Consistent marginals for the spin-(½, 3/2) XX chain with single-ion anisotropy

Each cell n ∈ ℤ has spins aₙ and bₙ of lengths ½ and 3/2 (ħ = 1), and

H = Σₙ [aˣₙbˣₙ + aʸₙbʸₙ + bˣₙaˣₙ₊₁ + bʸₙaʸₙ₊₁ + (bᶻₙ)²].

Bound the ground-state energy per cell, e, by requiring a cluster's density matrix to look translation invariant.

Gaps and percentages come from the printed, rounded numbers, unless stated otherwise.

On the consecutive sites b₁, a₂, b₂, a₃, b₃ (written b₁…b₃), sharing each term equally among its copies gives

K = (1/2) (aˣ₂bˣ₂ + aʸ₂bʸ₂ + aˣ₃bˣ₃ + aʸ₃bʸ₃ + bˣ₁aˣ₂ + bʸ₁aʸ₂ + bˣ₂aˣ₃ + bʸ₂aʸ₃) + (1/3) [(bᶻ₁)² + (bᶻ₂)² + (bᶻ₃)²],

whose translates add up to H. The lowest sectors of K begin at −1.28951 for total Sᶻ = ±½ (46 states), −1.052 for ±3/2 (38) and −0.582 for ±5/2 (25). So e ≥ −1.2896 (bounds are verified and rounded outwards). Averaged over translations, the true state has the same reduced density matrix (marginal) on b₁a₂b₂ and b₂a₃b₃, and minimizing ⟨K⟩ under that condition raises the bound to −1.2665. To see what matters, each row below requires one more operator to have the same mean on all its copies in the cluster. Each was picked for its gain and simplicity, from up to 13 tried at that step.

operator | copies' means in the previous optimal density matrix | e ≥ | part of the full gain so far | lost if only this row is dropped (from unrounded values)
(bᶻₙ)² | 0.30, 0.39, 0.30 | −1.2784 | 48% | 87%
aˣₙbˣₙ + aʸₙbʸₙ | −0.75, −0.86 | −1.2688 | 90% | 10%
bˣₙaˣₙ₊₁ + bʸₙaʸₙ₊₁ | −0.824, −0.785 | −1.2665 | 100% | 10%

The multipliers of these conditions add terms that cancel between translates. Rounded, they give the certificate

K′ = 0.6 (aˣ₂bˣ₂ + aʸ₂bʸ₂) + 0.4 (aˣ₃bˣ₃ + aʸ₃bʸ₃) + 0.4 (bˣ₁aˣ₂ + bʸ₁aʸ₂) + 0.6 (bˣ₂aˣ₃ + bʸ₂aʸ₃) + 0.15 (bᶻ₁)² + 0.7 (bᶻ₂)² + 0.15 (bᶻ₃)².

The lowest sectors of K′ begin at −1.26672 for total Sᶻ = ±½, −1.105 for ±3/2 and −0.775 for ±5/2. So e ≥ −1.2668. The last row's −1.2665 uses the multipliers before rounding, in a separate certificate.

On a₁…a₄, equal shares give −1.2871, and equal marginals on a₁…a₃ and a₂…a₄ give −1.2482.

operator | copies' means in the previous optimal density matrix | e ≥ | part of the full gain so far | lost if only this row is dropped (from unrounded values)
aˣₙbˣₙ + aʸₙbʸₙ | −0.92, −0.79, −0.75 | −1.2701 | 44% | 46%
bˣₙaˣₙ₊₁ + bʸₙaʸₙ₊₁ | −0.77, −0.75, −0.90 | −1.2539 | 85% | 46%
(bᶻₙ)² | 0.329, 0.380, 0.329 | −1.2487 | 99% | 13%

Rounded, the multipliers of these conditions give

K″ = 0.1 (aˣ₁bˣ₁ + aʸ₁bʸ₁) + 0.5 (aˣ₂bˣ₂ + aʸ₂bʸ₂) + 0.4 (aˣ₃bˣ₃ + aʸ₃bʸ₃) + 0.4 (bˣ₁aˣ₂ + bʸ₁aʸ₂) + 0.5 (bˣ₂aˣ₃ + bʸ₂aʸ₃) + 0.1 (bˣ₃aˣ₄ + bʸ₃aʸ₄) + 0.2 (bᶻ₁)² + 0.6 (bᶻ₂)² + 0.2 (bᶻ₃)².

The lowest sectors of K″ begin at −1.24972 for total Sᶻ = ±½, −1.169 for ±3/2 and −0.954 for ±5/2. So e ≥ −1.2498. The last row's −1.2487 uses the multipliers before rounding, and the full −1.2482 uses all the conditions, in separate certificates.

Matrix-product states of bond dimension χ give e ≤ −1.192 (χ = 2), −1.212 (χ = 4) and −1.216 (χ = 8 to 32). The best product state found has −0.982, so the correlation energy is about 0.234. The table's three lower bounds impose no condition, equal means for the terms of H, and equal marginals. The gap from the third to −1.216 is given relative to the correlation energy.

best cluster tried of each length | states | no condition | terms of H | marginals | gap | time
b₁a₂b₂ | 32 | −1.332 | −1.332 | −1.332 | 50% | 0.05 s
a₁…b₂ | 64 | −1.366 | −1.332 | −1.332 | 50% | 0.08 s
b₁…b₃ | 256 | −1.2896 | −1.2665 | −1.2665 | 22% | 0.2 s
a₁…b₃ | 512 | −1.306 | −1.2665 | −1.2664 | 22% | 0.5 s
a₁…a₄ | 1024 | −1.2871 | −1.2487 | −1.2482 | 14% | 4 s

Hence −1.2482 ≤ e ≤ −1.216. The lower bound comes from the marginals on a₁…a₄, by a separate certificate that is not printed. On a₁…a₄, operators outside H close 2% of the gap left at −1.2487.

uncertified mean | optimum on 5 spins | on 7 | trial state
aˣₙbˣₙ + aʸₙbʸₙ | −0.803 | −0.797 | −0.783
bˣₙaˣₙ₊₁ + bʸₙaʸₙ₊₁ | −0.803 | −0.797 | −0.783
(bᶻₙ)² | 0.340 | 0.347 | 0.349

The optimum has entropy 1.00 bits on b₁…b₃ but 1.52 on b₁a₂b₂, a drop that no translation-invariant state can have. On a₁…a₄ the drop is 0.58 bits.

With coefficient g on O = (bᶻₙ)², equal marginals within a₁…b₃ and freshly optimized trial states with χ ≤ 16 give:

g | e ≥ | e ≤ | product state | gap | ⟨O⟩ at the optimum | in the trial state
0.25 | −1.561 | −1.523 | −1.333 | 20% | 0.477 | 0.504
0.5 | −1.451 | −1.408 | −1.198 | 20% | 0.409 | 0.428
1 | −1.2664 | −1.216 | −0.982 | 22% | 0.340 | 0.349
1.5 | −1.106 | −1.052 | −0.804 | 22% | 0.308 | 0.313
2 | −0.957 | −0.900 | −0.646 | 22% | 0.290 | 0.293